Using the spin of an open shell in a 2-RDM bound: 5 electrons in 5 orbitals of the germyl radical with its Ge–H2, Ge–H3 and Ge–H4 bonds stretched to 3.20 Å

The germyl radical (GeH₃, SMILES [GeH3]), with its Ge–H2, Ge–H3 and Ge–H4 bonds stretched from 1.54 to 3.20 Å. We keep 5 electrons in 5 atom-centred combinations of ROHF/def2-SVP orbitals of the doublet, and freeze the other 30. They are 1 = p(Ge), 2 = s(H2), 3 = s(H3), 4 = p′(Ge), 5 = s(H4).

H = Σ h_pq E_pq + ½ Σ (pq|rs)(E_pq E_rs − δ_qr E_ps), where E_pq = a_p†a_q + b_p†b_q, and a and b annihilate up and down electrons. Our bounds are for this finite model, defined by these rounded integrals, with h_pq = h_qp, (pq|rs) = (qp|rs) = (rs|pq) and all others zero. Repulsion integrals under 2 were replaced by their mean field. All energies are in millihartree.
h11 = −1058, h22 = −1045, h33 = −1041, h44 = −1058, h55 = −1045, h12 = 24, h13 = −19, h14 = −1, h15 = −7, h23 = −5, h24 = −7, h25 = −5, h34 = −19, h35 = −5, h45 = 24
(11|11) = 350, (11|22) = 185, (11|33) = 175, (11|44) = 310, (11|55) = 165, (22|22) = 548, (22|33) = 112, (22|44) = 165, (22|55) = 112, (33|33) = 550, (33|44) = 175, (33|55) = 112, (44|44) = 350, (44|55) = 185, (55|55) = 548
(12|12) = 4, (13|13) = 3, (14|14) = 20, (34|34) = 3, (45|45) = 4
(11|12) = 7, (11|13) = −5, (11|15) = −2, (11|23) = 5, (11|25) = 5, (11|34) = −4, (11|35) = 5, (11|45) = 7, (22|12) = 4, (22|13) = −3, (22|14) = −6, (22|15) = −2, (22|23) = −10, (22|25) = −10, (22|35) = 2, (22|45) = 3, (33|12) = 3, (33|13) = −4, (33|14) = 12, (33|23) = −10, (33|25) = 2, (33|34) = −4, (33|35) = −10, (33|45) = 3, (44|12) = 7, (44|13) = −4, (44|23) = 5, (44|24) = −2, (44|25) = 5, (44|34) = −5, (44|35) = 5, (44|45) = 7, (55|12) = 3, (55|14) = −6, (55|23) = 2, (55|24) = −2, (55|25) = −10, (55|34) = −3, (55|35) = −10, (55|45) = 4

How cheaply can we narrow the window on the energy E of the lowest doublet, and how much comes from its spin alone? The variational 2-RDM (two-electron reduced density matrix) lower bound, or bootstrap, is a semidefinite program. Its unknowns are the one- and two-body moments (expectation values), and it minimizes ⟨H⟩ under conditions that the true state meets. The moments that it finds, the minimizer, need not be those of any state. They can be taken real, and averaged over spin rotations. For an open shell, averaging over rotations makes the program smaller but the bound weaker. We start with the sum rules ⟨N⟩ = 5, ⟨E_pq N⟩ = 5⟨E_pq⟩ and ⟨S²⟩ = ¾, and with ⟨O†O⟩ ≥ 0 for every O that removes two electrons (the P condition), adds two (Q) or moves one (G). Our plan from the start is to take the state with Sz = S in place of the average over rotations. In the first step we compare that with some cheap conditions, and then we set a target for the gap. At each later step we try further conditions, going on to larger ones, up to a limit, if none gains much. We shortlist them by their results, and from that list keep the cheapest that meets the target, or else the cheapest that gains at least two thirds as much as the best.

For orbital 1, say, α1 = a1†a1, β1 = b1†b1, α1′ = 1 − α1, and S1 is its spin. A configuration lists the number of electrons in each orbital. The upper bound comes from a trial state, here the lowest doublet eigenvector, at −3629.30. Its main configurations, with their weights rounded down, are 11111 71.3%, 02111 5.5%, 11102 5.5%, 11201 3.2%, 01211 3.2%, 21101 2.2%. Numbers are computed in floating point unless they are called proved. Proved bounds are rounded outwards. Unproved energies and gains can be off by 1 in their last digit, as we round them so that they add up. Working uses the printed numbers, an expectation value given without working uses the unrounded moments, and a 0 may be a small number rounded.

Step 1. P, Q and G give −3638.45, which leaves a gap of 9.15. We show a few of the moments, rounded, in units of 10⁻⁴. We mostly pick ones that differ a lot from the trial state's, or that a test below depends on.
moment | meaning | trial state | minimizer
S1·S2 | spin correlation of p(Ge) and s(H2) | −4313 | −5267
S1·S5 | spin correlation of p(Ge) and s(H4) | −2121 | −799
S2·S3 | spin correlation of s(H2) and s(H3) | 1662 | 1004
S2·S4 | spin correlation of s(H2) and p′(Ge) | −2121 | −799
S4·S5 | spin correlation of p′(Ge) and s(H4) | −4313 | −5267
E21 | an electron from p(Ge) to s(H2) | −4325 | −4712
E54 | an electron from p′(Ge) to s(H4) | −4325 | −4712
Against the trial state, the minimizer changes the terms of H that move no electrons by −0.5. Among the others, it saves most on moving an electron from p(Ge) to s(H2) (−3.3), then an electron from p′(Ge) to s(H4) (−3.3), then an electron from s(H2) to s(H4) (−1.2).

In this step we search separately for inequalities that involve the total spin, and reserve up to two numbered tests for them, even if other kinds of test promise more. To find the other numbered tests, we scan thousands of simple inequalities and equations at the minimizer, and pick a few that it breaks, favouring short ones with a large estimated gain. For contrast, we sometimes add one that it meets.

(1) Let T = S4 + S5, the spin of p′(Ge) and s(H4), and R = S − T. They must couple to spin ½, so T·S = ½(S² + T² − R²) is 0 if T² = 0, and otherwise has these ranges: T² = ¾, −¼ to ¾; T² = 2, −½ to 1. So T² − T·S ≥ 0.
⟨T·R⟩ = ⟨S1·S4 + S2·S4 + S3·S4 + S1·S5 + S2·S5 + S3·S5⟩ = 1499 + (−799) + (−2698) + (−799) + 1238 + 1004 = −555
With T·S = T² + T·R, ⟨T² − T·S⟩ = ⟨−T·R⟩ = 555, so it holds. The trial state gives 2490.

Erdahl's T2 condition is ⟨O†O + OO†⟩ ≥ 0 for any sum O of products of a creator followed by two annihilators. The three-body terms cancel. T2′ extends T2 by letting each of its two squares add its own single annihilators, on any of the same orbitals, to O.
(2) This tests the amplitude for moving an electron from p(Ge) to p′(Ge) with the T2′ operators u = a1†a4a5, v = α3a5 and w = α4′a5, writing (u,v) for ⟨u†v + vu†⟩.
(u,u) = ⟨α1′α4α5 + α1α4′α5′⟩ = ⟨α1 − α1α4 − α1α5 + α4α5⟩ = 4544 − 2429 − 2154 + 477 = 438
(v,v) = ⟨α3α5 + α3α5′⟩ = ⟨α3⟩ = 5293
(w,w) = ⟨α4′α5 + α4′α5′⟩ = ⟨1 − α4⟩ = 10000 − 4544 = 5456
(u,v) = ⟨a4†a1α3⟩ = −1006
(u,w) = ⟨a4†a1α5⟩ = 465
(v,w) = ⟨α3 − α3α4⟩ = 5293 − 1429 = 3864
For O = 2u + v − w, (O,O) = 4(438) + 5293 + 5456 + 4(−1006) − 4(465) − 2(3864) = −1111, which is impossible. The trial state gives 3229.

(3) X = α1 + α2 + α3 − 1 takes integer values, so X(X − 1) ≥ 0.
⟨½X(X − 1)⟩ = ⟨1 − α1 − α2 − α3 + α1α2 + α1α3 + α2α3⟩ = 10000 − 4544 − 5309 − 5293 + 477 + 1429 + 3120 = −120, which is impossible. The trial state gives 216. Mixing in 120/336 ≈ 36% of the trial state would repair it, so alone it can close at most that much of the gap.

T1 is like T2, but for products of three annihilators. Braces limit O to some orbitals. Three sets in braces give the orbitals for each of O's three factors. We can ask that a few orbitals have a positive reduced density matrix, with only the electron numbers and spins that the other orbitals can complete. Its higher moments are new unknowns, shared with any other condition on those orbitals.
A condition's cost is its number of Lagrange multipliers: one for an equation or inequality, and r(r + 1)/2 for each spin block with r rows, which makes 1000 for P, Q and G. Its least eigenvalue is that of its matrix at the current minimizer, in the moments' units, with a row for each distinct product of operators. Its gain is the rise in the bound when we add it and solve again. A density matrix has a row for each allowed state. Higher moments are chosen to make the least eigenvalue as large as possible, even where kept conditions share them.
Instead of averaging over rotations, we can take the member |ψ⟩ of the multiplet with Sz = S. Its up and down moments are then separate unknowns, the sum rules say that N↑ − 3, N↓ − 2 and S₊ = Σ a_p†b_p annihilate it, and each block has one change in Sz instead of one spin.
To search for good orbitals for a type of condition, we estimate the gains of many choices, solve with up to three of the most promising, and list the best. Other candidates may just take the orbitals of a numbered test. In all we solve with 18 conditions, and list 10.
condition | cost | least eigenvalue | gain
(3) alone | 1 | – | 0.06
(2) with any coefficients | 6 | −211 | 0.24
(1) for every choice of orbitals | 10 | – | 0.00
T2′ on {1,2} | 81 | 40 | 0.00
density matrix of {1,2,3} | 103 | −22 | 1.39
density matrix of {1,3,4} | 103 | −73 | 1.95
T2′ on {1,4}†{3}{1,4} | 115 | −480 | 0.60
T1 on {1,3,4,5} | 220 | −819 | 3.52
T2′ on {1,3,4}†{5}{3,4} | 231 | −437 | 0.88
P, Q and G for Sz = S | 2795 | – | 3.93
Taking Sz = S gains most in this table, but we put a low cap on the others' cost. Adding all of T1 instead would gain 7.61 at a cost of 875. As planned, we take Sz = S from now on, and the gap falls to 5.22. We set a target of 0.7.

Step 2.
moment | meaning | trial state | minimizer
α1 − β1 | spin density of p(Ge) | −2633 | −1124
α4 − β4 | spin density of p′(Ge) | −2633 | −1124
S2·S3 | spin correlation of s(H2) and s(H3) | 1662 | 728
E32 | an electron from s(H2) to s(H3) | −255 | −45
E31E43 | electrons from p(Ge) to s(H3) and from s(H3) to p′(Ge) | 3708 | 4827

The negative eigenvalues of the whole T1 matrix, over spin orbitals, add up to −6276 in those units, with most weight on products of the orbitals 123 (9%), 345 (9%), 125 (8%) and 245 (8%). Those of T2 add up to −26996, led by 1†45 (5%), 4†12 (5%), 1†24 (3%) and 4†15 (3%).

(4) This tests the amplitude for moving an electron from p(Ge) to p′(Ge) with the T1 operators u = a1b1a3, v = a3a4b4 and w = a1b3a4.
(u,u) = ⟨α1β1α3 + α1′β1′α3′⟩ = ⟨1 − α1 − β1 − α3 + α1β1 + α1α3 + β1α3⟩ = 426
(v,v) = ⟨α3α4β4 + α3′α4′β4′⟩ = ⟨1 − α3 − α4 − β4 + α3α4 + α3β4 + α4β4⟩ = 426
(w,w) = ⟨α1β3α4 + α1′β3′α4′⟩ = ⟨1 − α1 − β3 − α4 + α1β3 + α1α4 + β3α4⟩ = 4269
(u,v) = ⟨a4†b4†b1a1⟩ = −131
(u,w) = ⟨a4†b3†b1a3⟩ = 1549
(v,w) = ⟨−a3†b4†b3a1⟩ = −1549
For O = 2u − 2v − w, (O,O) = 4(426) + 4(426) + 4269 − 8(−131) − 4(1549) + 4(−1549) = −3667, which is impossible. The trial state gives 1399.

(5) In a doublet, the spins of p′(Ge) and s(H4) are correlated equally along every axis, since S4·S5 − 3 S4z S5z has spin 2, which can't couple ½ to ½.
⟨S4·S5 − 3 S4z S5z⟩ = ⟨−½ α4α5 + ½ β4α5 + ½ α4β5 − a4†b5†b4a5 − ½ β4β5⟩ = −½(1526) + ½(4864) + ½(2395) − 3141 − ½(174) = −361.5, which is impossible.

Spin-resolved P, Q and G count only the part of O|ψ⟩ whose spin equals its Sz = M ≥ 0. With O′ = [S₊, O] and O″ = [S₊, O′], its squared norm is ⟨O†O⟩ − ⟨O′†O′⟩/(2M + 2) + ⟨O″†O″⟩/(2(2M + 2)(2M + 3)). The quadrupole sum rules say that all two-body operators of spin 2 have zero expectation in a doublet.
We solve with 13 conditions, and list 9.
condition | cost | least eigenvalue | gain
T1 on {3}{1,4}{1,4} | 32 | −480 | 0.64
quadrupole sum rules | 55 | – | 1.13
T1 on {1,3,4} | 92 | −490 | 0.69
density matrix of {1,3,4} | 205 | – | 1.11
spin-resolved P | 380 | −32 | 0.01
spin-resolved Q | 380 | −32 | 0.01
T2 on {1,4,5}†{3}{1,3,4} | 504 | −410 | 0.40
T1 on {2,3}{1,2,4}{1,3,4} | 526 | −562 | 1.91
spin-resolved G | 1600 | −42 | 0.05
We keep T1 on {2,3}{1,2,4}{1,3,4}, and the gap falls to 3.31.

Step 3.
moment | meaning | trial state | minimizer
α1 − β1 | spin density of p(Ge) | −2633 | −1588
α5 − β5 | spin density of s(H4) | 5270 | 4362
S1·S5 | spin correlation of p(Ge) and s(H4) | −2121 | −1434
S3·S5 | spin correlation of s(H3) and s(H4) | 1662 | 1089
E54 | an electron from p′(Ge) to s(H4) | −4325 | −4622

The negative eigenvalues of T1 add up to −4696, led by 145 (12%), 125 (9%), 245 (9%) and 345 (8%). Those of T2 add up to −20339, led by 1†45 (4%), 4†15 (3%), 4†14 (3%) and 4†12 (3%).

(6) In a doublet, the spins of s(H2) and s(H3) are correlated equally along every axis, since 3 S2z S3z − S2·S3 has spin 2, which can't couple ½ to ½.
⟨3 S2z S3z − S2·S3⟩ = ⟨½ α2α3 − ½ β2α3 − ½ α2β3 + a2†b3†b2a3 + ½ β2β3⟩ = ½(5642) − ½(2411) − ½(2450) + (−1124) + ½(594) = −436.5, which is impossible.

(7) This tests the amplitude for moving an electron from p(Ge) to p′(Ge) with the T1 operators u = b1a4a5, v = a1b1a5, w = a1b4a5 and x = a1a4b5.
(u,u) = ⟨β1α4α5 + β1′α4′α5′⟩ = ⟨1 − β1 − α4 − α5 + β1α4 + β1α5 + α4α5⟩ = 530
(v,v) = ⟨α1β1α5 + α1′β1′α5′⟩ = ⟨1 − α1 − β1 − α5 + α1β1 + α1α5 + β1α5⟩ = 640
(w,w) = ⟨α1β4α5 + α1′β4′α5′⟩ = ⟨1 − α1 − β4 − α5 + α1β4 + α1α5 + β4α5⟩ = 2586
(x,x) = ⟨α1α4β5 + α1′α4′β5′⟩ = ⟨1 − α1 − α4 − β5 + α1α4 + α1β5 + α4β5⟩ = 5023
(u,v) = ⟨a4†a1 − a4†a1β1 − a4†a1α5⟩ = −422
(u,w) = ⟨−a1†b4†b1a4⟩ = 1096
(u,x) = ⟨−a1†b5†b1a5⟩ = −893
(v,w) = ⟨−b4†b1 + b4†b1α1 + b4†b1α5⟩ = −314
(v,x) = ⟨−a4†b5†b1a5⟩ = 833
(w,x) = ⟨−a4†b5†b4a5⟩ = −3145
For O = 3u + 2v − 2w − x, (O,O) = 9(530) + 4(640) + 4(2586) + 5023 + 12(−422) − 12(1096) − 6(−893) − 8(−314) − 4(833) + 4(−3145) = −3561, which is impossible. The trial state gives 3622.

We solve with 13 conditions, and list 9.
condition | cost | least eigenvalue | gain
density matrix of {1,2} | 26 | – | 0.01
quadrupole sum rules | 55 | – | 0.34
T1 on {1,4,5} | 92 | −274 | 0.26
density matrix of {1,4,5} | 205 | – | 0.85
spin-resolved P | 380 | −185 | 0.06
spin-resolved Q | 380 | −90 | 0.02
T1 on {1,4,5}{3,4,5}{3,4,5} | 482 | −331 | 0.92
T2 on {5}†{1,2,4}{1,2,4,5} | 504 | −155 | 0.08
spin-resolved G | 1600 | −217 | 0.16
The last addition has raised the gain of spin-resolved P from 0.01 to 0.06. We keep the density matrix of {1,4,5}, and the gap falls to 2.46.

Step 4.
moment | meaning | trial state | minimizer
α1 − β1 | spin density of p(Ge) | −2633 | −2019
α4 − β4 | spin density of p′(Ge) | −2633 | −2141
S2·S3 | spin correlation of s(H2) and s(H3) | 1662 | 1289
S3·S5 | spin correlation of s(H3) and s(H4) | 1662 | 1346
E53 | an electron from s(H3) to s(H4) | −255 | −37
Against the trial state, the minimizer changes the terms of H that move no electrons by −0.42. Among the others, it saves most on moving an electron from s(H3) to s(H4) (−0.71), then an electron from s(H2) to s(H3) (−0.49), then an electron from s(H2) to s(H4) (−0.38).

The negative eigenvalues of T1 add up to −3548, led by 125 (8%), 245 (8%), 145 (7%) and 345 (7%). Those of T2 add up to −14353, led by 1†45 (3%), 4†12 (3%), 5†12 (3%) and 2†45 (3%).

(8) In a doublet, the spins of s(H2) and p′(Ge) are correlated equally along every axis, since 3 S2z S4z − S2·S4 has spin 2, which can't couple ½ to ½.
⟨3 S2z S4z − S2·S4⟩ = ⟨½ α2α4 − ½ β2α4 − ½ α2β4 + a2†b4†b2a4 + ½ β2β4⟩ = ½(2188) − ½(1548) − ½(4861) + 1280 + ½(1124) = −268.5, which is impossible.

We solve with 24 conditions, and list 12. From a long list like this one we also drop some at random, but never the best of all.
condition | cost | least eigenvalue | gain
density matrix of {1,2} | 26 | – | 0.02
quadrupole sum rules | 55 | – | 0.16
density matrix of {3,4,5} | 205 | – | 0.30
T2′ on {1,2} | 216 | 30 | 0.00
density matrices of all pairs | 260 | – | 0.02
spin-resolved Q | 380 | −145 | 0.01
spin-resolved P | 380 | −198 | 0.03
T2 on {1,2,3,4}†{4,5}{4,5} | 440 | −92 | 0.04
T1 on {1,2,4,5} | 620 | −258 | 0.55
T2 on {1,2,3}†{3,5}{3,4,5} | 1212 | −133 | 0.09
spin-resolved G | 1600 | −262 | 0.10
all of T1 | 2660 | −361 | 1.53
We keep all of T1, and the gap falls to 0.93.

Step 5.
moment | meaning | trial state | minimizer
α1 − β1 | spin density of p(Ge) | −2633 | −2378
α4 − β4 | spin density of p′(Ge) | −2633 | −2407
S2·S3 | spin correlation of s(H2) and s(H3) | 1662 | 1534
S3·S5 | spin correlation of s(H3) and s(H4) | 1662 | 1496
E53 | an electron from s(H3) to s(H4) | −255 | −198

The negative eigenvalues of T2 add up to −697, led by 1†22 (5%), 4†33 (4%), 1†33 (4%) and 2†12 (4%).

We solve with 11 conditions, and list 10.
condition | cost | least eigenvalue | gain
quadrupole sum rules | 55 | – | 0.03
density matrix of {1,2,3} | 205 | – | 0.22
spin-resolved Q | 380 | −36 | 0.00
spin-resolved P | 380 | −47 | 0.01
spin-resolved G | 1600 | −41 | 0.01
T2 on {1,2,3,4}†{2,3,4}{1,2,3,4} | 7740 | −29 | 0.07
T2′ on {2,3,4,5} | 9912 | −43 | 0.19
T2 on {1,2,3,4,5}†{1,2,3,4}{1,2,3,4} | 13140 | −55 | 0.23
T2′ on {1,3,4,5}†{1,2,3,4,5}{1,2,3,4,5} | 24290 | −96 | 0.64
all of T2′ | 36960 | −116 | 0.71
We keep T2 on {1,2,3,4,5}†{1,2,3,4}{1,2,3,4}, and the gap falls to 0.70.

That meets the target, to these digits. All three spin-resolved conditions and the quadrupole sum rules, in place of our additions, would leave 3.96. Leaving out each addition in turn would lose 0.00, 0.14, 0.76 and 0.23. For comparison, P, Q and G for Sz = S would leave 1.02 with all of T1 at a cost of 2660, or 0.31 with all of T2′ at a cost of 36960.

For the conditions that we kept, the Lagrange multipliers write H as a constant plus terms with nonnegative expectation values (a sum-of-squares certificate, too long to print). Rounding them and the trial state, checking in exact arithmetic and rounding the result outwards proves −3630.00 ≤ E ≤ −3629.29. Strictly, that window is slightly wider than the target.
Evaluating the certificate in the trial state shows where the remaining gap is, rounded so as to add up: 0.13 in P, 0.04 in Q, 0.11 in G, 0.04 in the density matrix of {1,4,5}, 0.18 in all of T1 and 0.20 in T2 on {1,2,3,4,5}†{1,2,3,4}{1,2,3,4}. The other condition has under 0.01.